Sharing out the kinetic energy in H₈⁷⁺ as a piece of the face-centred cubic lattice

Nuclei 1–8, each of charge 1, are fixed at (0,1,2), (1,1,1), (1,2,0), (1,3,1), (2,0,1), (2,1,2), (2,2,3) and (3,2,2), in units of 0.6/√2. An electron in ℝ³, at distances r₁, …, r₈ from them, has H = −½Δ − 1/r₁ − … − 1/r₈ in atomic units. How well do fragments of fewer than 8 nuclei bound its ground energy E from below?

Bounds are rounded outwards (lower ones down, upper ones up). Gaps, and the percentages of them closed, come from the printed bounds.

The point group is C₁, and no two sites are equivalent. The distances are
site | to 1 | to 2 | to 3 | to 4 | to 5 | to 6 | to 7 | to 8
1 | 0 | 0.6 | 1.04 | 1.04 | 1.04 | 0.849 | 1.04 | 1.34
2 | 0.6 | 0 | 0.6 | 0.849 | 0.6 | 0.6 | 1.04 | 1.04
3 | 1.04 | 0.6 | 0 | 0.6 | 1.04 | 1.04 | 1.34 | 1.2
4 | 1.04 | 0.849 | 0.6 | 0 | 1.34 | 1.04 | 1.04 | 1.04
5 | 1.04 | 0.6 | 1.04 | 1.34 | 0 | 0.6 | 1.2 | 1.04
6 | 0.849 | 0.6 | 1.04 | 1.04 | 0.6 | 0 | 0.6 | 0.6
7 | 1.04 | 1.04 | 1.34 | 1.04 | 1.2 | 0.6 | 0 | 0.6
8 | 1.34 | 1.04 | 1.2 | 1.04 | 1.04 | 0.6 | 0.6 | 0

If H is an average of Hamiltonians with charges on fewer sites, E is at least the average of their ground energies, since H's ground state is a trial state for each of these fragments. Single atoms do best with charge 8 each and the weights 1/8, 1/8, 1/8, 1/8, 1/8, 1/8, 1/8 and 1/8, which gives E ≥ −32. For more sites, a search with linear programs picks weights, and charges in steps of 0.5. Beyond pairs it skips some sets of sites, favouring the most spread out. Pairs are certified in spheroidal coordinates, larger fragments by Birman–Schwinger.

With nearest-neighbour pairs:
−½Δ − 4/r₁ − 4/r₂ (sites 0.6 apart) ≥ −16.22, weight 1/4
−½Δ − 4/r₃ − 4/r₄ (sites 0.6 apart) ≥ −16.22, weight 1/4
−½Δ − 4/r₅ − 4/r₆ (sites 0.6 apart) ≥ −16.22, weight 1/4
−½Δ − 4/r₇ − 4/r₈ (sites 0.6 apart) ≥ −16.22, weight 1/4
The charges add up: (1/4)(4) = 1 on {1}; (1/4)(4) = 1 on {2}; (1/4)(4) = 1 on {3}; (1/4)(4) = 1 on {4}; (1/4)(4) = 1 on {5}; (1/4)(4) = 1 on {6}; (1/4)(4) = 1 on {7}; (1/4)(4) = 1 on {8}. So E ≥ −(1/4)(16.22) − (1/4)(16.22) − (1/4)(16.22) − (1/4)(16.22) ≥ −16.22.

With all pairs:
−½Δ − 4/r₁ − 4/r₈ (sites 1.34 apart) ≥ −11.29, weight 1/4
−½Δ − 4/r₂ − 4/r₇ (sites 1.04 apart) ≥ −12.53, weight 1/4
−½Δ − 4/r₃ − 4/r₆ (sites 1.04 apart) ≥ −12.53, weight 1/4
−½Δ − 4/r₄ − 4/r₅ (sites 1.34 apart) ≥ −11.29, weight 1/4
The charges add up: (1/4)(4) = 1 on {1}; (1/4)(4) = 1 on {2}; (1/4)(4) = 1 on {3}; (1/4)(4) = 1 on {4}; (1/4)(4) = 1 on {5}; (1/4)(4) = 1 on {6}; (1/4)(4) = 1 on {7}; (1/4)(4) = 1 on {8}. So E ≥ −(1/4)(11.29) − (1/4)(12.53) − (1/4)(12.53) − (1/4)(11.29) ≥ −11.91.

With triples:
−½Δ − 1.5/r₁ − 2.5/r₂ − 3/r₈ (sites 0.6, 1.34, 1.04 apart) ≥ −8.89, weight 22/111
−½Δ − 2/r₁ − 2.5/r₂ − 3/r₈ ≥ −9.66, weight 2/111
−½Δ − 2/r₁ − 2.5/r₃ − 3/r₆ (sites 1.04, 0.849, 1.04 apart) ≥ −9.80, weight 1/3
−½Δ − 3/r₂ − 2/r₄ − 3/r₇ (sites 0.849, 1.04, 1.04 apart) ≥ −10.55, weight 4/111
−½Δ − 3/r₂ − 2/r₄ − 3/r₈ (sites 0.849, 1.04, 1.04 apart) ≥ −10.55, weight 13/111
−½Δ − 2.5/r₃ − 3/r₅ − 3/r₇ (sites 1.04, 1.34, 1.2 apart) ≥ −10.04, weight 5/111
−½Δ − 3/r₃ − 3/r₅ − 3.5/r₇ ≥ −11.53, weight 2/111
−½Δ − 2.5/r₄ − 3/r₅ − 2.5/r₇ (sites 1.34, 1.04, 1.2 apart) ≥ −9.13, weight 2/111
−½Δ − 3/r₄ − 3.5/r₅ − 3/r₇ ≥ −11.53, weight 8/37
The charges add up: (22/111)(1.5) + (2/111)(2) + (1/3)(2) = 1 on {1}; (22/111)(2.5) + (2/111)(2.5) + (4/111)(3) + (13/111)(3) = 1 on {2}; (1/3)(2.5) + (5/111)(2.5) + (2/111)(3) = 1 on {3}; (4/111)(2) + (13/111)(2) + (2/111)(2.5) + (8/37)(3) = 1 on {4}; (5/111)(3) + (2/111)(3) + (2/111)(3) + (8/37)(3.5) = 1 on {5}; (1/3)(3) = 1 on {6}; (4/111)(3) + (5/111)(3) + (2/111)(3.5) + (2/111)(2.5) + (8/37)(3) = 1 on {7}; (22/111)(3) + (2/111)(3) + (13/111)(3) = 1 on {8}. So E ≥ −(22/111)(8.89) − (2/111)(9.66) − (1/3)(9.80) − (4/111)(10.55) − (13/111)(10.55) − (5/111)(10.04) − (2/111)(11.53) − (2/111)(9.13) − (8/37)(11.53) ≥ −10.14.

With quadruples:
−½Δ − 2/r₁ − 2/r₃ − 2/r₆ − 1.5/r₈ (sites 1.04, 0.849, 1.34, 1.04, 1.2, 0.6 apart) ≥ −8.84, weight 1/2
−½Δ − 2/r₂ − 2/r₄ − 2/r₅ − 2.5/r₇ (sites 0.849, 0.6, 1.04, 1.34, 1.04, 1.2 apart) ≥ −10.27, weight 2/5
−½Δ − 2/r₂ − 2/r₄ − 2/r₅ − 2.5/r₈ (sites 0.849, 0.6, 1.04, 1.34, 1.04, 1.04 apart) ≥ −10.45, weight 1/10
The charges add up: (1/2)(2) = 1 on {1}; (2/5)(2) + (1/10)(2) = 1 on {2}; (1/2)(2) = 1 on {3}; (2/5)(2) + (1/10)(2) = 1 on {4}; (2/5)(2) + (1/10)(2) = 1 on {5}; (1/2)(2) = 1 on {6}; (2/5)(2.5) = 1 on {7}; (1/2)(1.5) + (1/10)(2.5) = 1 on {8}. So E ≥ −(1/2)(8.84) − (2/5)(10.27) − (1/10)(10.45) ≥ −9.58.

All 8 nuclei together, with 7 Sturmian shells each, give −9.186 ≤ E ≤ −9.173 in 2.8 s. Gaps are measured from −9.173.
fragments | site sets tried | lower | gap/(−E) | previous gap closed | added time
atoms | 8 | −32 | 249% | – | –
nearest-neighbour pairs | 9 | −16.22 | 77% | 69% | 0.2 s
all pairs | 28 | −11.91 | 30% | 61% | 0.7 s
triples | 13 | −10.14 | 11% | 65% | 28 s
quadruples | 12 | −9.58 | 4.4% | 58% | 38 s

By weight, the chosen pairs are 1.19 apart, against 0.929 over all 28 pairs. Searching again without one pair takes −11.91 to −12.22 for {4,5}, −12.22 for {1,8}, −12.22 for {2,7} and −12.22 for {3,6}. The pair bound lets each fragment choose its own state, with these uncertified moments:
state | ⟨−½Δ⟩ | ⟨1/r⟩ at 1 | ⟨1/r⟩ at 2 | ⟨1/r⟩ at 3 | ⟨1/r⟩ at 4 | ⟨1/r⟩ at 5 | ⟨1/r⟩ at 6 | ⟨1/r⟩ at 7 | ⟨1/r⟩ at 8
{1,8}, charges 4, 4 | 7.16 | 2.30 | – | – | – | – | – | – | 2.30
{2,7}, charges 4, 4 | 6.99 | – | 2.44 | – | – | – | – | 2.44 | –
{3,6}, charges 4, 4 | 6.99 | – | – | 2.44 | – | – | 2.44 | – | –
{4,5}, charges 4, 4 | 7.16 | – | – | – | 2.30 | 2.30 | – | – | –
all 8 | 2.6 | 1.34 | 1.90 | 1.32 | 1.25 | 1.42 | 1.91 | 1.33 | 1.34
On average they pay 7.08 of kinetic energy for 19.0 of attraction, where the real state pays 2.6 for 11.8.